Two-mode Dicke model of 4 + 20 qubits with a direct dipole coupling

Qubits with Pauli matrices X, Y, Z form groups of N = 4 and 20, and Σₛ sums over group s. They couple to two untruncated modes through q = a + a†, q′ = b + b† and yₛ = ΣₛXᵢ/√Nₛ. In units of a's quantum,
H = a†a + 2.25b†b + Σ₁Zᵢ + 2Σ₂Zᵢ + 0.6qy₁ + 0.4qy₂ − 0.4q′y₁ + 0.6q′y₂ + 0.1y₁y₂.
Enclose the ground energy E over all spin sectors, and ⟨q²⟩.

Bounds and percentage ranges are rounded outwards (lower ends down, upper ends up), and product states' energies are rounded up. Gaps and percentage errors come from the printed numbers.

With |A|² = A†A, a†a = |a − a†|²/4 + q²/4 − 1/2, so the commuting coordinates x = (q, q′, y₁, y₂) have the potential xᵀKx/4, with K = [1, 0, 1.2, 0.8; 0, 2.25, −0.8, 1.2; 1.2, −0.8, 0, 0.2; 0.8, 1.2, 0.2, 0]. The qubits' splittings are Δ = 2, 4. If each group were an oscillator (Holstein–Primakoff), the squared frequencies would be the eigenvalues of diag(1, 2.25, 2, 4)(K + diag(0, 0, 2, 4)), so z⁴ − 26.0625z³ + 168.7125z² − 285.85z + 25.8552 = 0 and z ≈ 0.0958, 2.52, 6.22, 17.2. The unrounded roots estimate E as (Σ√z − 9.25)/2 − 44 ≈ −44.3544. A product state with ⟨X⟩ = 0, 0, and each mode in its best Gaussian state, gives E ≤ −44.000. Ritz's method on 18480 permutation-symmetric states about it gives E ≤ −44.313, a gain of C ≈ 0.313.

From below, subtract |A|²/4 for one operator A on each mode and each qubit, as if the ground state were a Gaussian in x.
For a: A = (a − a†) + 0.721q + 0.013q′ + 0.476y₁ + 0.164y₂. Its commutator leaves (0.721 − 1)/2 = −0.1395.
For b: A = 1.5(b − b†) + 0.02q + 1.419q′ − 0.323y₁ + 0.3y₂. Its commutator leaves (2.1285 − 2.25)/2 = −0.06075.
For a qubit of group 1: A = −icY + 1.492(X − y₁/√4) + (0.61q − 0.276q′ + 1.373y₁ + 0.049y₂)/√4. Its own X has the weight 1.492 + (1.373 − 1.492)/4 = 1.46225, so c = 2/1.46225 ≈ 1.3678 makes the commutator supply Z. In the sum over the group, Σ(X − y/√N)² = N − y² and its cross terms cancel, so the group costs 4(c² + 1.492²)/4 ≤ 4.097.
For a qubit of group 2: A = −icY + 2.005(X − y₂/√20) + (0.327q + 0.398q′ + 0.077y₁ + 1.974y₂)/√20. Its own X has the weight 2.005 + (1.974 − 2.005)/20 = 2.00345, so c = 4/2.00345 ≈ 1.99656, and the cost is 20(c² + 2.005²)/4 ≤ 40.032.
Let W's rows be the linear forms in x that end each A. What is left of K is
K + diag(0, 0, 1.492², 2.005²) − WᵀW = [0.00073, 0.000461, 0.000555, 0.000368; 0.000461, 0.00169, 0.000451, 0.00004; 0.000555, 0.000451, 0.004101, −0.000439; 0.000368, 0.00004, −0.000439, 0.004052].
That is positive semidefinite, with the nonzero pivots 7.3e-4, 0.0014, 0.0037, 0.0037, so E ≥ −0.1395 − 0.06075 − 4.097 − 40.032 = −44.32925.

With more digits, and with parts of W left out:
restriction | lower bound | gap/C | time
no x in the modes' A (adiabatic) | −45.627 | 4.2 | 20 ms
W diagonal | −45.928 | 5.2 | 20 ms
no q or q′ in the qubits' A | −44.880 | 1.8 | 20 ms
no y in the modes' A | −44.484 | 0.55 | 20 ms
no restriction | −44.326 | 0.042 | 20 ms
The oscillator estimate is too low by 9.0% to 14% of C.

Re-optimized squares give H + 0.05q² ≥ −44.238 and H − 0.05q² ≥ −44.466. Subtracting E ≤ −44.313 and dividing shows 1.5 ≤ ⟨q²⟩ ≤ 3.06 in the ground state, where a's vacuum has 1.

With one thing changed, and C taken afresh in each row:
change | product state's ⟨X⟩ | its energy | oscillator estimate | E | gap/C
mode–qubit couplings × 0.25 | 0, 0 | −44.000000 | −44.017221 | [−44.017196, −44.017182] | 8.1e-4
× 0.5 | 0, 0 | −44.00000 | −44.06656 | [−44.06616, −44.06594] | 0.0033
× 0.75 | 0, 0 | −44.0000 | −44.1610 | [−44.1581, −44.1563] | 0.012
× 1.5 | 0.902, 0.305 | −45.547 | unstable | [−46.056, −45.819] | 0.87
× 2 | 0.981, 0.766 | −54.645 | unstable | [−55.095, −54.774] | 2.5
each N × 4 | 0, 0 | −176.0000 | −176.3544 | [−176.3446, −176.3377] | 0.020
each N × 20 | 0, 0 | −880.0000 | −880.3544 | [−880.3522, −880.3500] | 0.0063